Driven Jaynes–Cummings model with a Kerr term: seventh level of a sector

A doublet (σz = ±1, σ₊ = σ₋† = |↑⟩⟨↓|) couples to an untruncated oscillator a. In units of a's quantum,
H = a†a + 1.5σz + 0.25a†²a² + 0.6(aσ₊ + a†σ₋) + 0.25(σ₊ + σ₋).
Enclose the seventh-lowest eigenvalue E among the states that H connects to |0,↓⟩ (no quanta).

Bounds are rounded outwards (lower ones down, upper ones up). Gaps come from the printed numbers.

aσ₊ annihilates |0,↓⟩, and σ₊ and a†σ₋ alternately generate |0,↓⟩, |0,↑⟩, |1,↓⟩, |1,↑⟩, |2,↓⟩, …. In this chain d(n) = ⟨n|H|n⟩ and β(n) = ⟨n−1|H|n⟩², counting sites from 0.
|j,↓⟩: d(2j) = 0.25j² + 0.75j − 1.5, β(2j) = 0.36j.
|j,↑⟩: d(2j+1) = 0.25j² + 0.75j + 1.5, β(2j+1) = 0.0625.
Thus d = −1.5, 1.5, −0.5, 2.5, 1, 4, 3, 6, … and β = 0, 0.0625, 0.36, 0.0625, 0.72, 0.0625, 1.08, 0.0625, ….

For any weight q > 0, a link can lower the energy by at most qψ(n)² + (β/q)ψ(n−1)², by a completed square. So H ≥ diag R, with R(n) = d(n) − q(n) − β(n+1)/q(n+1) and q(0) = 0. For the tail, q(2j) = 0.2j and q(2j+1) = 2 give
R(2j) = 0.25j² + 0.75j − 1.5 − 0.2j − 0.03125 = 0.25j² + 0.55j − 1.53125,
R(2j+1) = 0.25j² + 0.75j + 1.5 − 2 − 1.8 = 0.25j² + 0.75j − 2.3.
Beyond site 10, R(n) ≥ R(11) = 7.7 ≥ x = 4.483, so there the pivots of H − x, eliminated inwards by p(n) = d(n) − x − β(n+1)/p(n+1), are at least q(n). From q(11) = 2, rounding down:
p(10): 4.017 − 0.0625/2 → 3.985
p(9): 4.017 − 1.8/3.985 → 3.565
p(8): 1.017 − 0.0625/3.565 → 0.999
p(7): 1.517 − 1.44/0.999 → 0.075
p(6): −1.483 − 0.0625/0.075 → −2.317
p(5): −0.483 + 1.08/2.317 → −0.017
p(4): −3.483 + 0.0625/0.017 → 0.193
p(3): −1.983 − 0.72/0.193 → −5.714
p(2): −4.983 + 0.0625/5.714 → −4.973
p(1): −2.983 + 0.36/4.973 → −2.911
p(0): −5.983 + 0.0625/2.911 → −5.962
With six negative pivots, Sylvester's law of inertia allows at most six levels below x, so E ≥ 4.483.

Cutting the chain after site 10 can only raise each level (Ritz). At x = 4.485, rounding up:
p(10): 4.015 → 4.015
p(9): 4.015 − 1.8/4.015 → 3.567
p(8): 1.015 − 0.0625/3.567 → 0.998
p(7): 1.515 − 1.44/0.998 → 0.073
p(6): −1.485 − 0.0625/0.073 → −2.341
p(5): −0.485 + 1.08/2.341 → −0.023
p(4): −3.485 + 0.0625/0.023 → −0.767
p(3): −1.985 + 0.72/0.767 → −1.046
p(2): −4.985 + 0.0625/1.046 → −4.925
p(1): −2.985 + 0.36/4.925 → −2.911
p(0): −5.985 + 0.0625/2.911 → −5.963
Seven are negative, so E < 4.485.

Likewise, with more digits and enough sites to converge, for levels 1 to 8:
level | uncoupled | lower | upper
1 | −1.5 | −1.5235 | −1.5234
2 | −0.5 | −0.6822 | −0.6821
3 | 1 | 0.6066 | 0.6067
4 | 1.5 | 1.6820 | 1.6821
5 | 2.5 | 2.3361 | 2.3362
6 | 3 | 2.8998 | 2.8999
7 | 4 | 4.4839 | 4.4840
8 | 5.5 | 4.6999 | 4.7000
Levels 7 and 8 stay at least 0.215 apart.

Levels 6 to 8 have the mean spacing D ≈ 0.900. Each row is a separate certificate, whose pivots keep more digits than the worked ones.
last site kept | lower (pivots) | upper (chain cut there) | gap/D | time
6 | 2.20 (tail) | 4.67 | 2.7 | 4 ms
7 | 4.18 | 4.66 | 0.53 | 3 ms
8 | 4.477 | 4.493 | 0.018 | 3 ms
9 | 4.4787 | 4.4849 | 0.0069 | 3 ms
11 | 4.48390974 | 4.48391057 | 9.2e-7 | 4 ms
12 | 4.4839104662 | 4.4839104668 | 6.7e-10 | 3 ms
(tail): set by the least R further out.

The uncertified eigenvector's largest weights are 48% on |4,↓⟩, 34% on |3,↑⟩ and 15% on |2,↑⟩, with ⟨a†a⟩ ≈ 3.34 and ⟨σz⟩ ≈ −0.029.